Bosons with attraction between neighbours on the star lattice at filling 1

Each site of the infinite star lattice (the 3.12.12 tiling, whose triangles are joined by link bonds) holds any number of bosons, n = b†b. A site has 2 triangle bonds and 1 link bond.
H = −Σ_triangle K_ij − 0.1 Σ_link K_ij − 0.2 Σ_triangle n_i n_j − 0.02 Σ_link n_i n_j + Σ u_i, with K_ij = b_i†b_j + h.c. and u = (3/2)n(n − 1).
Bound e, the lowest energy per site at mean density ⟨n⟩ = 1.

Bounds and percentage ranges are rounded outwards (lower ends down, upper ends up). Gaps and other percentages come from the printed numbers.

Anderson's bound writes H as a sum of overlapping cluster Hamiltonians h, each at least its lowest level. Single bonds need no chemical potential here. Each h conserves N = Σ n, so small N can be diagonalized (levels at or near the minimum are rounded down, to certified floors). For the tail of large N, h is bounded by a sum of one-site floors, since ±K_ij ≤ n_i + n_j, and 2n_i n_j ≤ n_i² + n_j².
A triangle bond has h = −K₁₂ − 0.2n₁n₂ + (10/21)(u₁ + u₂). On |1, 1⟩, |2, 0⟩ (symmetrized) it is [−0.2, −2; −2, 10/7]. For N = 0…4 the lowest levels are 0, −1, −1.5452, −1.491, −0.857. For whole n the floor is (43/70)n² − (12/7)n ≥ n − 104/35 on each end, so h ≥ N − 208/35, which is at least −0.9429 from N = 5 on.
A link bond has 0.1 times the h of a triangle bond.
So e ≥ −1.5452 + 1/2 × (−0.1546) ≥ −1.623.

For the star of bonds around a site, let h be 0.6u + 0.06n at the centre, plus the mean of 0.39u + 0.33n − K − 0.2n n_centre over its 2 triangle neighbours, plus 0.01u + 0.04n − 0.05K − 0.01n n_centre for its link neighbour. For N = 0…6 the lowest levels are 0, −0.599, −0.912, −1.0291, −1.026, −0.994, −0.934, and none is below −0.848 from there to N = 14. For whole n the floor is 0.795n² − 1.89n ≥ 0.2n − 1.295 on the centre, 0.2425n² − 0.6275n ≥ 0.2n − 0.685 on each of 2 tips and 0.01n² − 0.025n ≥ 0.2n − 1.265 on one tip, so h ≥ 0.2N − 3.93, which is at least −0.93 from N = 15 on. The stars add up to H with u replaced by u + 0.43n, so e ≥ −0.43 − 1.0291 ≥ −1.460.

Trial states bound e from above. The best Gutzwiller product of one-site states that was found has probabilities P(0), P(1), … ≈ 0.232, 0.555, 0.193, 0.019, 0.001, <0.001, … with |⟨b⟩| = 0.93. From its unrounded amplitudes, on-site energy 0.7604, neighbours' interaction −0.21 and hopping −1.8307 give e ≤ −1.280. Products of clusters of 2 sites, holding 1/3 of the triangle bonds and 1/3 of the link bonds, give −1.297. Those of 3 sites, holding all the triangle bonds, give −1.415.

In the table, a cluster's bonds first have equal weights within a class, each with its share of its ends. Then each u, n, K_ij and n_i n_j gets its own weight. The chemical potential is optimized for every entry. Sectors up to the listed N (lower for a row's smaller clusters) are certified one by one, on symmetric states, which hold the lowest level by Perron–Frobenius. A double star is a bond and every bond that touches it. A star's rim is the bonds among its tips. 'With all neighbours' adds every adjacent site, and all bonds among them. An asterisk means that the tail's floor is reached, so a higher N could do better. Gaps from the reweighted bounds to −1.415 are relative to T = 1.85, the size of the hopping energy in the cluster product.
clusters | sites | N ≤ | states in the largest sector | e ≥ (equal) | e ≥ (reweighted) | gap | seconds
bonds | 2, 2 | 24 | 13 | −1.623 | −1.623 | 11% | 0.1
triangles + link bonds | 3, 2 | 8 | 10 | −1.503 | −1.502 | 4.7% | 0.08
stars | 4 | 21 | 1078 | −1.464 | −1.455* | 2.2% | 2
stars with their rims | 4 | 21 | 1078 | −1.459 | −1.453* | 2.1% | 2
double stars | 5, 6 | 31 | 54264 | −1.452 | −1.444* | 1.6% | 45
triangles with all neighbours | 6 | 31 | 63648 | −1.445 | −1.443* | 1.5% | 59
bonds with all neighbours | 5, 6 | 31 | 54264 | −1.452 | −1.443* | 1.5% | 38

For the triangles with all neighbours, leaving the weights of n or of u unoptimized gives −1.443 or −1.445. With all weights free, also making equivalent sites agree on every P(n) up to n = 4 adds nothing visible. Thus −1.443 ≤ e ≤ −1.415, and the Gutzwiller bound is too high by 7.2% to 8.9% of T.

With the hopping scaled by s, using reweighted stars with their rims:
s | e ≥ | Gutzwiller e ≤ | its largest |⟨b⟩|
1/4 | −0.305 (limited by the tail) | −0.210 | 0.19
1/2 | −0.593 (limited by the tail) | −0.443 | 0.81
3/4 | −0.997 (limited by the tail) | −0.837 | 0.90
5/4 | −1.930 (limited by the tail) | −1.747 | 0.95
3/2 | −2.422 | −2.229 | 0.96
2 | −3.426 (limited by the tail) | −3.217 | 0.98
As e is concave in s, the true hopping energy at s = 1 is at least (−3.426 + 1.415)/1 = −2.011 and at most (−1.415 + 0.997)/0.25 = −1.672.